Borromean windows of AAABC and its parts, in two-Yukawa wells

Particles move in the three-dimensional continuum at zero total momentum, with H = Σkᵢpᵢ² + gΣxᵢⱼ v(rᵢⱼ), p = −i∇ and v(r) = 2.5 exp(−2r)/r − exp(−r)/r. Here k = ħ²/2m is 1 for A, 1/3 for B and 1 for C, and x is 1.5 for AA, 1 for AB, 1.3 for AC and 1 for BC. Like particles are bosons. For AAA, AAB, AAC, ABC, AAAB, AAAC, AABC and AAABC, numbered as written, bound the critical g above which H has negative spectrum. Which can be bound while none of their parts is?

Bounds are rounded outwards (lower ones down, upper ones up), which can only narrow a proved window. The table's ratios come from the printed bounds, and are also rounded outwards.

Counting nodes at zero energy shows that p² + gv first binds at g₀ ∈ [7.5426, 7.5427]. So a pair binds at g₀(kᵢ + kⱼ)/x, which is in [10.056, 10.057] for AA, [10.056, 10.057] for AB, [11.604, 11.605] for AC and [10.056, 10.057] for BC.
If the kinetic energy T is at least Σaᵢⱼpᵢⱼ², with each pᵢⱼ conjugate to rᵢⱼ, then H ≥ 0 for g ≤ g₀ min(a/x). The naive shares (kᵢ + kⱼ)/(number of bodies − 1) drop each pair's overall motion, and Hall and Post's (kᵢ + kⱼ)(mᵢ + mⱼ)/Σm do not. Better still, take a simplex with squared edges Dᵢⱼ, put (Dⱼₗ − Dᵢₗ)/2Dᵢⱼ of each spectator's pₗ into pᵢⱼ, match T whenever pᵢ = −pⱼ and the rest vanish, and tune D until a is nearly proportional to x. Shares and their equations are exact rationals, used unrounded, and decimals of a/x are rounded down. In the other direction, a trial state has negative energy above g = ⟨T⟩/⟨−Σxv⟩.

AAA. For AA, the naive a/x = 2/3 gives 5.028, and Hall and Post's 8/9 gives 6.704.

AAB. For AA and AB, the naive a/x = (2/3, 2/3) gives 5.028, and Hall and Post's (8/15, 16/15) gives only 4.022. Edges D₁₂ = 36 and D₁₃ = 29 give p₁₂ = (p₁ − p₂)/2 and p₁₃ = (p₁ − p₃)/2 − (7/58)p₂. Matching needs
a₁₂ + (648/841) a₁₃ = 2
(1/4) a₁₂ + (962/841) a₁₃ = 4/3
so T = (53/40) p₁₂² + (841/960) (p₁₃² + p₂₃²). Now a/x ≥ (0.8833, 0.8760), and nothing binds up to 6.607.

AAC. For AA and AC, the naive a/x = (2/3, 10/13) gives 5.028, and Hall and Post's (8/9, 40/39) gives 6.704. Edges D₁₂ = 12 and D₁₃ = 13 give p₁₂ = (p₁ − p₂)/2 and p₁₃ = (p₁ − p₃)/2 + (1/26)p₂. Matching needs
a₁₂ + (72/169) a₁₃ = 2
(1/4) a₁₂ + (218/169) a₁₃ = 2
so T = (73/50) p₁₂² + (507/400) (p₁₃² + p₂₃²). Now a/x ≥ (0.9733, 39/40), and nothing binds up to 7.341.

ABC. For AB, AC and BC, the naive a/x = (2/3, 10/13, 2/3) gives 5.028, and Hall and Post's (16/15, 8/13, 16/15) gives only 4.641. Edges D₁₂ = 16, D₁₃ = 21 and D₂₃ = 16 give p₁₂ = (p₁ − p₂)/2 − (5/32)p₃, p₁₃ = (p₁ − p₃)/2 and p₂₃ = (p₂ − p₃)/2 + (5/32)p₁. Matching needs
a₁₂ + (1/4) a₁₃ + 0.1182 a₂₃ ≈ 1.333
0.4307 a₁₂ + a₁₃ + 0.4307 a₂₃ ≈ 2
0.1182 a₁₂ + (1/4) a₁₃ + a₂₃ ≈ 1.333
so T ≈ 0.9230 p₁₂² + 1.205 p₁₃² + 0.9230 p₂₃². Now a/x ≥ (0.9230, 0.9269, 0.9230), and nothing binds up to 6.961.

AAAB. For AA and AB, the naive a/x = (4/9, 4/9) gives 3.352, and Hall and Post's (4/9, 8/9) gives 3.352. Edges D₁₂ = 34 and D₁₄ = 27 give p₁₂ = (p₁ − p₂)/2 and p₁₄ = (p₁ − p₄)/2 − (7/54)(p₂ + p₃). Matching needs
(3/2) a₁₂ + 0.7929 a₁₄ ≈ 2
(1/2) a₁₂ + 1.2743 a₁₄ ≈ 1.333
so T ≈ 0.9845 (p₁₂² + p₁₃² + p₂₃²) + 0.6600 (p₁₄² + p₂₄² + p₃₄²). Now a/x ≥ (0.6563, 0.6600), and nothing binds up to 4.950.

AAAC. For AA and AC, the naive a/x = (4/9, 20/39) gives 3.352, and Hall and Post's (2/3, 10/13) gives 5.028. Edges D₁₂ = 12 and D₁₄ = 13 give p₁₂ = (p₁ − p₂)/2 and p₁₄ = (p₁ − p₄)/2 + (1/26)(p₂ + p₃). Matching needs
(3/2) a₁₂ + (72/169) a₁₄ = 2
(1/2) a₁₂ + (267/169) a₁₄ = 2
so T = (260/243) (p₁₂² + p₁₃² + p₂₃²) + (676/729) (p₁₄² + p₂₄² + p₃₄²). Now a/x ≥ (0.7133, 0.7133), and nothing binds up to 5.380.

AABC. For AA, AB, AC and BC, the naive a/x = (4/9, 4/9, 20/39, 4/9) gives 3.352, and Hall and Post's (4/9, 8/9, 20/39, 8/9) gives 3.352. Edges D₁₂ = 80, D₁₃ = 63, D₁₄ = 84 and D₃₄ = 65 give p₁₂ = (p₁ − p₂)/2, p₁₃ = (p₁ − p₃)/2 − (17/126)p₂ − (19/126)p₄, p₁₄ = (p₁ − p₄)/2 + (1/42)p₂ + (1/84)p₃ and p₃₄ = (p₃ − p₄)/2 + (21/130)(p₁ + p₂). Matching needs
a₁₂ + 0.8062 a₁₃ + 0.4535 a₁₄ ≈ 2
(1/4) a₁₂ + 1.1333 a₁₃ + 0.2384 a₁₄ + 0.1146 a₃₄ ≈ 1.333
(1/4) a₁₂ + 0.4238 a₁₃ + 1.2744 a₁₄ + 0.4376 a₃₄ ≈ 2
0.2439 a₁₃ + 0.5241 a₁₄ + a₃₄ ≈ 1.333
so T ≈ 1.037 p₁₂² + 0.6885 (p₁₃² + p₂₃²) + 0.8984 (p₁₄² + p₂₄²) + 0.6946 p₃₄². Now a/x ≥ (0.6916, 0.6884, 0.6910, 0.6945), and nothing binds up to 5.192.

AAABC. For AA, AB, AC and BC, the naive a/x = (1/3, 1/3, 5/13, 1/3) gives 2.514, and Hall and Post's (8/21, 16/21, 0.4395, 16/21) gives 2.873. Edges D₁₂ = 98, D₁₄ = 77, D₁₅ = 104 and D₄₅ = 81 give p₁₂ = (p₁ − p₂)/2, p₁₄ = (p₁ − p₄)/2 − (3/22)(p₂ + p₃) − (23/154)p₅, p₁₅ = (p₁ − p₅)/2 + (3/104)(p₂ + p₃) + (1/52)p₄ and p₄₅ = (p₄ − p₅)/2 + (1/6)(p₁ + p₂ + p₃). Matching needs
(3/2) a₁₂ + 0.8099 a₁₄ + 0.4440 a₁₅ ≈ 2
(1/2) a₁₂ + 1.2645 a₁₄ + 0.2313 a₁₅ + (1/9) a₄₅ ≈ 1.333
(1/2) a₁₂ + 0.4220 a₁₄ + 1.5594 a₁₅ + (4/9) a₄₅ ≈ 2
0.3689 a₁₄ + 0.8088 a₁₅ + a₄₅ ≈ 1.333
so T ≈ 0.8268 (p₁₂² + p₁₃² + p₂₃²) + 0.5487 (p₁₄² + p₂₄² + p₃₄²) + 0.7104 (p₁₅² + p₂₅² + p₃₅²) + 0.5564 p₄₅². Now a/x ≥ (0.5512, 0.5486, 0.5464, 0.5563), and nothing binds up to 4.121.

Sums of correlated Gaussians (their number and time in brackets) give upper bounds. The last column is the critical g relative to the g at which one of the cluster's pairs first binds, so it is at most 1.
cluster | critical g ≥ | ≤, small basis | ≤, large basis | ratio
AAA | 6.704 | 8.253 (8, 0.3 s) | 8.171 (32, 6.3 s) | [0.666, 0.813]
AAB | 6.607 | 8.289 (8, 0.2 s) | 8.101 (32, 2.1 s) | [0.656, 0.806]
AAC | 7.341 | 9.239 (8, 0.2 s) | 8.945 (32, 2.0 s) | [0.729, 0.890]
ABC | 6.961 | 8.862 (8, 0.2 s) | 8.520 (32, 1 s) | [0.692, 0.848]
AAAB | 4.950 | 6.774 (6, 0.6 s) | 6.589 (28, 7.7 s) | [0.492, 0.656]
AAAC | 5.380 | 7.337 (6, 0.5 s) | 7.117 (28, 7.7 s) | [0.534, 0.708]
AABC | 5.192 | 7.166 (10, 0.5 s) | 6.914 (48, 7.3 s) | [0.516, 0.688]
AAABC | 4.121 | 6.050 (6, 0.9 s) | 5.799 (28, 14 s) | [0.409, 0.577]
AAA is bound with no bound part for 8.171 < g ≤ 10.056. AAB is bound with no bound part for 8.101 < g ≤ 10.056. AAC is bound with no bound part for 8.945 < g ≤ 10.056. ABC is bound with no bound part for 8.520 < g ≤ 10.056. AAAB is bound with no bound part for 6.589 < g ≤ 6.607. AAAC has negative spectrum before any pair does, but AAA is only excluded up to 6.704, so which of them binds first is undecided. AABC has negative spectrum before any pair does, but AAB is only excluded up to 6.607, so which of them binds first is undecided. AAABC has negative spectrum before any pair does, but AAAB is only excluded up to 4.950, so which of them binds first is undecided.